A trapped atom with Weyl spin–orbit coupling

A spin-½ particle in three continuum dimensions has H = ½p² + ½r² + σ·p + ½σ·L, with Pauli matrices σ and ħ = m = 1. Enclose E, the lowest level of total angular momentum J = 1/2.

Bounds, including intermediate ones, are rounded outwards (lower ones down, upper ones up). Relative gaps come from the printed numbers.

The oscillator states (n, ℓ) in this sector have ℓ = 0 or 1, and energy 2n + ℓ + 3/2. On them σ·L = 0 and −2. The term in σ·p joins (n, 0) to (n, 1), with the squared element (n + 3/2), and (n, 1) to (n + 1, 0), with (n + 1). The sector is a chain with energies aᵢ and bonds bᵢ from i to i + 1:
i | n, ℓ | aᵢ | bᵢ²
0 | 0, 0 | 1.5 | 1.5
1 | 0, 1 | 1.5 | 1
2 | 1, 0 | 3.5 | 2.5
3 | 1, 1 | 3.5 | 2
4 | 2, 0 | 5.5 | 3.5
5 | 2, 1 | 5.5 | 3
6 | 3, 0 | 7.5 | 4.5
7 | 3, 1 | 7.5 | 4
8 | 4, 0 | 9.5 | 5.5
9 | 4, 1 | 9.5 | 5

Cutting the chain gives upper bounds. For lower bounds, Cauchy–Schwarz trades each bond b of the tail for shifts −w and −b²/w of its two sites. If the tail then stays above ε, there are at most as many levels below ε as negative pivots dᵢ = aᵢ − ε − bᵢ²/dᵢ₊₁.

Keep 4 sites, with w alternating between 0.5 and 0.71 from b₃ on. Site 4 becomes 5.5 − 0.71 − 2/0.5 ≥ 0.7900, and site 5 becomes 5.5 − 0.5 − 3.5/0.71 ≥ 0.0704. Every two sites these rise by 0 and 0.59. At ε = 0.0663:
  d₃ = 3.4337 − 0.5 ≈ 2.9337
  d₂ = 3.4337 − 2.5/2.9337 ≈ 2.581534
  d₁ = 1.4337 − 1/2.581534 ≈ 1.046333
  d₀ = 1.4337 − 1.5/1.046333 ≈ 0.00012
With no negative pivots, E ≥ 0.0663. The plain cut at ε = 0.0757 has
  d₃ = 3.4243
  d₂ = 3.4243 − 2.5/3.4243 ≈ 2.694224
  d₁ = 1.4243 − 1/2.694224 ≈ 1.0531356
  d₀ = 1.4243 − 1.5/1.0531356 ≈ −0.000018
With one negative pivot, E ≤ 0.0757.

Keep 8 sites, with w alternating between 0.5 and 0.62 from b₇ on. Site 8 becomes 9.5 − 0.62 − 4/0.5 ≥ 0.88000000, and site 9 becomes 9.5 − 0.5 − 5.5/0.62 ≥ 0.12903225. Every two sites these rise by 0 and 0.39. At ε = 0.06804096:
  d₇ = 7.43195904 − 0.5 ≈ 6.93196
  d₆ = 7.43195904 − 4.5/6.93196 ≈ 6.782792
  d₅ = 5.43195904 − 3/6.782792 ≈ 4.9896633
  d₄ = 5.43195904 − 3.5/4.9896633 ≈ 4.7305089
  d₃ = 3.43195904 − 2/4.7305089 ≈ 3.009171547
  d₂ = 3.43195904 − 2.5/3.009171547 ≈ 2.6011655937
  d₁ = 1.43195904 − 1/2.6011655937 ≈ 1.04751600322
  d₀ = 1.43195904 − 1.5/1.04751600322 ≈ 0.0000000099
With no negative pivots, E ≥ 0.06804096. The plain cut at ε = 0.06804172 has
  d₇ = 7.43195828
  d₆ = 7.43195828 − 4.5/7.43195828 ≈ 6.826465107
  d₅ = 5.43195828 − 3/6.826465107 ≈ 4.9924921796
  d₄ = 5.43195828 − 3.5/4.9924921796 ≈ 4.7309056045
  d₃ = 3.43195828 − 2/4.7309056045 ≈ 3.00920623902
  d₂ = 3.43195828 − 2.5/3.00920623902 ≈ 2.60117441162
  d₁ = 1.43195828 − 1/2.60117441162 ≈ 1.04751654648
  d₀ = 1.43195828 − 1.5/1.04751654648 ≈ −0.0000000075
With one negative pivot, E ≤ 0.06804172.

In exact arithmetic, with gaps relative to the oscillator energy 1:
sites | first w | lower | upper | relative gap | seconds
1 | 1.5 | −0.1 | 1.6 | 1.7 | 0.03
2 | 0.5 | −0.01 | 0.28 | 0.29 | 0.04
3 | 0.86 | 0.065 | 0.119 | 0.054 | 0.03
4 | 0.5 | 0.0663 | 0.0757 | 0.0094 | 0.04
5 | 0.71 | 0.0680 | 0.0692 | 0.0012 | 0.03
6 | 0.5 | 0.06802 | 0.06815 | 1.3e-4 | 0.04
8 | 0.5 | 0.06804096 | 0.06804172 | 7.6e-7 | 0.03
10 | 0.5 | 0.0680410385 | 0.0680410413 | 2.8e-9 | 0.03

The eigenstate's weights on sites 0 to 7 are about 0.3801, 0.5197, 0.0768, 0.0212, 0.0019, 2.7e-4, 1.7e-5 and 1.6e-6 (uncertified).

The lowest level at four values of J:
J | without σ·p | lower | upper
1/2 | 1.5 | 0.06804 | 0.06805
3/2 | 2 | 0.63197 | 0.63198
5/2 | 2.5 | 1.18276 | 1.18277
7/2 | 3 | 1.72262 | 1.72263
Of these, J = 1/2 is the lowest.